An electron outside a neutral metal sphere

The sphere has radius a = 30 and charge 0, and the electron has ℓ = 0. At height z, with the centrifugal term included, v = 0.25/z − 0.25/(z + 60) − 15/(z + 30)². In atomic units H = −½ d²/dz² + V on the continuum z > 0, with a hard wall at 0 and V = −v. Enclose E, the second level.

Bounds are rounded outwards (lower ones down, upper ones up). Gaps come from the printed numbers.

Near 0, v ≈ 0.25/z − 1/48, and far out v ≈ 13500/(z + 30)⁴.

Some values, each from the unrounded v:
z | z·v | V
2 | 0.213 | −0.106
5 | 0.170 | −0.0339
10 | 0.121 | −0.0121
30 | 0.0417 | −0.00139
40 | 0.0276 | −6.89e-4
50 | 0.0192 | −3.84e-4
80 | 0.00797 | −9.96e-5
100 | 0.00499 | −4.99e-5
300 | 3.44e-4 | −1.15e-6

Temple's E ≥ ⟨H⟩ − variance/(ρ − ⟨H⟩) needs a floor ρ under all but two levels. Counting nodes in a staircase below V gives ρ = −0.000084.

Lehmann's and Ritz's bounds from z (1 + (α − 0.25)z)exp(−αz), with a geometric sequence of α chosen afresh in each row. The moments (uncertified) are Ritz's, and the variance is that of the mixture with the highest Temple bound. Gaps are relative to the binding at the best upper bound.
functions | first α | ratio | ⟨z⟩ | ⟨v⟩ | variance | lower | upper | gap/binding | seconds, given the α
2 | 0.064 | 3 | 41.4 | 0.00235 | 5.1e-8 | −0.00063 | −0.00020 | 1.8 | 0.01
3 | 0.028 | 3 | 58.8 | 0.00180 | 1.2e-8 | −0.000309 | −0.000226 | 0.35 | 0.01
4 | 0.03 | 2 | 51.5 | 0.00182 | 7.5e-9 | −0.000288 | −0.000239 | 0.20 | 0.01
6 | 0.04 | 1.5 | 50.8 | 0.00181 | 6.3e-10 | −0.0002434 | −0.0002392 | 0.018 | 0.02
9 | 0.03 | 1.5 | 51.4 | 0.00180 | 6.7e-12 | −0.000239559 | −0.000239520 | 1.6e-4 | 0.03
13 | 0.02 | 1.3 | 51.4 | 0.00180 | 5.2e-14 | −0.00023952195 | −0.00023952162 | 1.4e-6 | 0.03

So −0.00023952195 ≤ E ≤ −0.00023952162. Half of the variance comes from z < 37 with two functions, and from z < 21 with 13. The state is bound by about 6.52 meV, 2.7 nm above the wall on average.

Some low levels:
level | lower | upper
1 | −0.01574197 | −0.01574196
2 | −0.00023953 | −0.00023952
Two more cases were skipped as too weakly bound, if bound at all.